Exact dimer ground states of a spin-(3/2, 3/2, ½) chain with one dimer and a lone spin per cell

Each cell n ∈ ℤ has spins aₙ, bₙ and cₙ of lengths 3/2, 3/2 and ½ (ħ = 1), in that order. With Tₙ = aₙ + bₙ,

H = D + λV, D = Σₙ 0.5 Tₙ², V = Σₙ [cₙ·Tₙ₊₁ + cₙ·Tₙ + aₙ₊₁·Tₙ + bₙ₊₁·Tₙ].

Singlets on these dimers have energy 0. Bracket the range −λ₋ ≤ λ ≤ λ₊ in which no state is lower.

If C is a spin, or a sum of spins, outside a dimer of total spin T, and has length at most ℓ, then −r T²/2 ≤ C·T ≤ ℓ T²/2, with r = 1 for ℓ = ½ and ℓ + 1 otherwise, the triplet being the worst case. H ≥ 0 as long as each dimer's term in D pays for its terms in λV.

For λ > 0, the terms of V, grouped by dimer, obey (cₙ₋₁ + cₙ + aₙ₊₁ + bₙ₊₁)·Tₙ ≥ −5 Tₙ²/2, so λ₊ ≥ 1/5. H is also the sum of the translates of

0.25 T₁² + 0.25 T₂² + λ[c₁·T₂ + c₁·T₁ + a₂·T₁ + b₂·T₁],

which on a₁…b₂ first turns negative at |λ| = 0.5000 for total spin ½, 0.5714 for 3/2, 0.7500 for 5/2 and 1.3333 for 7/2 (and no sooner for any other), so λ₊ ≥ 0.5.

Any state with ⟨λV⟩ < 0 wins once |λ| > ⟨D⟩/|⟨V⟩|. Trial states that gained little or nothing are left out. As a product state that repeats every two cells, couple a₁ + b₁ (spin 3) with c₁ to total spin 5/2, pointing up, so that, for example, ⟨a₁·c₁⟩ = −1, ⟨aᶻ₁⟩ = 10/7 and ⟨cᶻ₁⟩ = −5/14; likewise a₂ + b₂ with c₂, pointing down. Per cell this has ⟨D⟩ = 6 and ⟨V⟩ = −64/7, so λ₊ ≤ 21/32 ≈ 0.6563. The best state of a finite run, with singlets and unpolarized lone spins elsewhere, gives λ₊ ≤ 1/2 on c₁…c₂ (total spin 0). So λ₊ = 1/2 exactly. The upper bound comes from the finite run c₁…c₂, by a separate certificate that is not printed.

For λ < 0, the terms of −V, grouped by dimer, obey −(cₙ₋₁ + cₙ + aₙ₊₁ + bₙ₊₁)·Tₙ ≥ −4 Tₙ²/2, so λ₋ ≥ 1/4. H is also the sum of the translates of

0.25 T₁² + 0.25 T₂² + λ[c₁·T₂ + c₁·T₁ + a₂·T₁ + b₂·T₁],

which on a₁…b₂ first turns negative at |λ| = 0.5000 for total spin 5/2, 0.5000 for 9/2, 0.5294 for 11/2 and 0.5000 for 13/2 (and no sooner for any other), so λ₋ ≥ 0.5.

As a product state that repeats every cell, point a₁, b₁, c₁ up. Per cell this has ⟨D⟩ = 6 and ⟨V⟩ = 12, so λ₋ ≤ 1/2. So λ₋ = 1/2 exactly.